A two-dimensional donor with Rashba coupling, in a Zeeman field

In effective atomic units, H = ½p² + ½(σ_xp_y − σ_yp_x) − 0.1σ_z − 1/r, with Pauli matrices σ. Enclose E, the lowest level with J_z = L_z + σ_z/2 = −1/2, in the 2D continuum.

Bounds, including intermediate ones, are rounded outwards (lower ones down, upper ones up), and each ε up to which W ≥ 0 is proved is rounded down. Gaps and percentages come from the printed numbers.

Without the attraction, H₀ has the lowest band ½p² − √((½p_y)² + (½p_x)² + 0.1²). At its minimum the spin makes an angle with the field whose cosine is 0.4, and the energy is E₀ = −0.5²/2 − 0.1²/0.5 = −0.145.

Absorbing the coupling into a matrix gauge field costs at most (0.25 + 0.25)/2, so the diamagnetic inequality gives E ≥ −2 − 0.25 − 0.1 = −2.35. Giving 0.4p² to the attraction puts its lowest level in this sector, n = 1/2, at −2/0.8. Then the band of H₀ − 0.4p² starts at −0.5²/0.4 − 0.2·0.1²/0.5 = −0.629. Together, E ≥ −3.129. From above, the trial function e^(−λr) with n, m, spin = 1/2, 0, ↓ has ⟨H⟩ = 0.5λ² − 2λ + 0.1, and λ = 2 gives E ≤ −1.9.

To prove E ≥ ε, show that H − ε has no negative eigenvalue. For a share t of the kinetic energy, write H − ε = [t(p² + λ²)/2 − 1/r] + W. The bracket is diagonal in the Sturmians, which are Coulomb functions with the common exponent λ and ⟨1/r⟩ = 1. Its entries are tλn − 1, with n = radial nodes + |m| + ½, so only the first few are negative. If W ≥ 0, then W ≥ WP(PWP)⁻¹PW for any projector P (Aronszajn), and with P on a few Sturmians that leaves a finite matrix. For one function φ, with w = ⟨s, Wφ⟩ on each Sturmian s, the determinant changes sign, so that one negative eigenvalue is lifted, if ⟨φ, Wφ⟩ + Σw²/(tλn − 1) < 0. Sturmians left out of a table have w = 0.

Take t = 0.79, λ = 2 and ε = −2.186. Then the band of H₀ − 0.395p² starts at −0.5²/0.42 − 0.21·0.1²/0.5 ≥ −0.59944. That is at least ε + tλ²/2 = −0.606, so W ≥ 0. For the single Sturmian φ with n, m, spin = 1/2, 0, ↓,
  Wφ = [0.21/r + 0.186 + ½(σ_xp_y − σ_yp_x) − 0.1σ_z]φ.
The table has each operator's element between s and φ at λ = 1. By scaling, w is their sum with the weights 0.186/2 = 0.093, 0.5 and −0.1/2 = −0.05, plus 0.21 for s = φ.
s (n, m, spin) | overlap | σ_xp_y − σ_yp_x | σ_z | w | tλn − 1 | w²/(tλn − 1)
1/2, 0, ↓ | 1/2 | 0 | −1/2 | 0.28150 | −0.21 | −0.37734
3/2, 0, ↓ | −1/2 | 0 | 1/2 | −0.071500 | 1.37 | 0.0037316
3/2, −1, ↑ | 0 | −√2/2 | 0 | −0.35355 | 1.37 | 0.091239
The last column and ⟨φ, Wφ⟩ = 0.28150 add up to −8.7e-4 < 0. That lifts the bracket's only negative entry, so E ≥ −2.186.

A mixture φ = Σ c·s does better, at t = 0.84, λ = 1.8 and ε = −2.16. Then the band of H₀ − 0.42p² starts at −0.5²/0.32 − 0.16·0.1²/0.5 = −0.78445. That covers ε + tλ²/2 = −0.7992. With ⟨X⟩ for ⟨s, Xφ⟩ at λ = 1.8,
  w = ⟨s, Wφ⟩ = 0.288·n·c + 0.54⟨1⟩ + 0.5⟨σ_xp_y − σ_yp_x⟩ − 0.1⟨σ_z⟩.
s (n, m, spin) | c | ⟨1⟩ | ⟨σ_xp_y − σ_yp_x⟩ | ⟨σ_z⟩ | w | tλn − 1 | w²/(tλn − 1)
1/2, 0, ↓ | 15 | 3.8889 | −1.4142 | −3.8889 | 3.9418 | −0.244 | −63.679
3/2, 0, ↓ | 1 | −3.3333 | 0 | 3.3333 | −1.7013 | 1.268 | 2.2827
3/2, −1, ↑ | 2 | 1.66667 | −10.6066 | 1.66667 | −3.7060 | 1.268 | 10.832
5/2, 0, ↓ | 0 | −0.555556 | 1.41421 | 0.555556 | 0.35155 | 2.78 | 0.0445
5/2, −1, ↑ | 0 | −0.96225 | −1.2247 | −0.96225 | −1.0357 | 2.78 | 0.386
Here Σ cw = 50.01 and the last column sums to −50.13. Their total is negative, so E ≥ −2.16.

Now P takes all Sturmians with n ≤ N. The upper bound is Rayleigh–Ritz's in the same shells, with its own λ, and both are checked in interval arithmetic.
N | functions | λ | t | lower | upper | gap/binding | seconds, given λ
1/2 | 1 | 2.1 | 0.755 | −2.183 | −1.90 | 0.14 | 0.01
3/2 | 3 | 2.1 | 0.749 | −2.15676 | −2.1524 | 0.0022 | 0.01
5/2 | 5 | 2.1 | 0.749 | −2.156046 | −2.155935 | 5.5e-5 | 0.01
9/2 | 9 | 2.1 | 0.74 | −2.156034001 | −2.156033963 | 1.9e-8 | 0.009
The binding energy obeys 2.011033963 ≤ E₀ − E ≤ 2.011034001, and relative gaps use its lower end. The earlier lower bounds fall short of the best upper one by 9.6% (diamagnetic inequality), 48% (shared kinetic energy), 1.5% (one-function projection) and 0.20% (mixture).

Perturbation theory from −2 adds 0.1 at first order, and −0.25 (|m| = 1) at second order. Its total, −2.15000, is above the best upper bound by 0.30% of the binding energy.

At N = 5/2 and λ = 2.1, a small t leaves more Sturmians with tλn < 1, and a large t makes W ≥ 0 fail sooner:
t | 1/(tλ) | W ≥ 0 is proved up to ε = | lower
0.07 | 6.80 | −0.308 | none found
0.2 | 2.38 | −0.614 | −2.1572
0.4 | 1.19 | −1.103 | −2.15623
0.749 | 0.636 | −2.155 | −2.156046
0.87 | 0.547 | −2.883 | −2.883

The best Ritz function's moments (uncertified), with the first trial's in brackets, are ⟨1/r⟩ ≈ 3.99 (4.00), ⟨r⟩ ≈ 0.502 (0.500), ⟨σ_xp_y − σ_yp_x⟩ ≈ −0.976 (0) and ⟨σ_z⟩ ≈ −0.827 (−1.00). The weights of abs(m) = 0 and 1 are 0.9137 and 0.0863.

Varying the Zeeman field:
Zeeman field | E₀ | binding at least | at most
0 | −0.125 | 2.1149 | 2.1150
0.05 | −0.13 | 2.0676 | 2.0677
0.1 | −0.145 | 2.0110 | 2.0111
0.2 | −0.205 | 1.8696 | 1.8697
0.4 | −0.4 | 1.5216 | 1.5217

The sector's lowest level of H + gσ_z is concave in g, and its slope is the mean ⟨σ_z⟩. So the chords between lower bounds at ±g and E ≤ −2.156033963 enclose that mean.
g | lower at g | lower at −g | mean ≥ | ≤
0.03 | −2.180961695 | −2.131325400 | −0.8310 | −0.8236
0.003 | −2.158517137 | −2.153553056 | −0.82773 | −0.82696
0.0003 | −2.156282217 | −2.155785808 | −0.82752 | −0.82718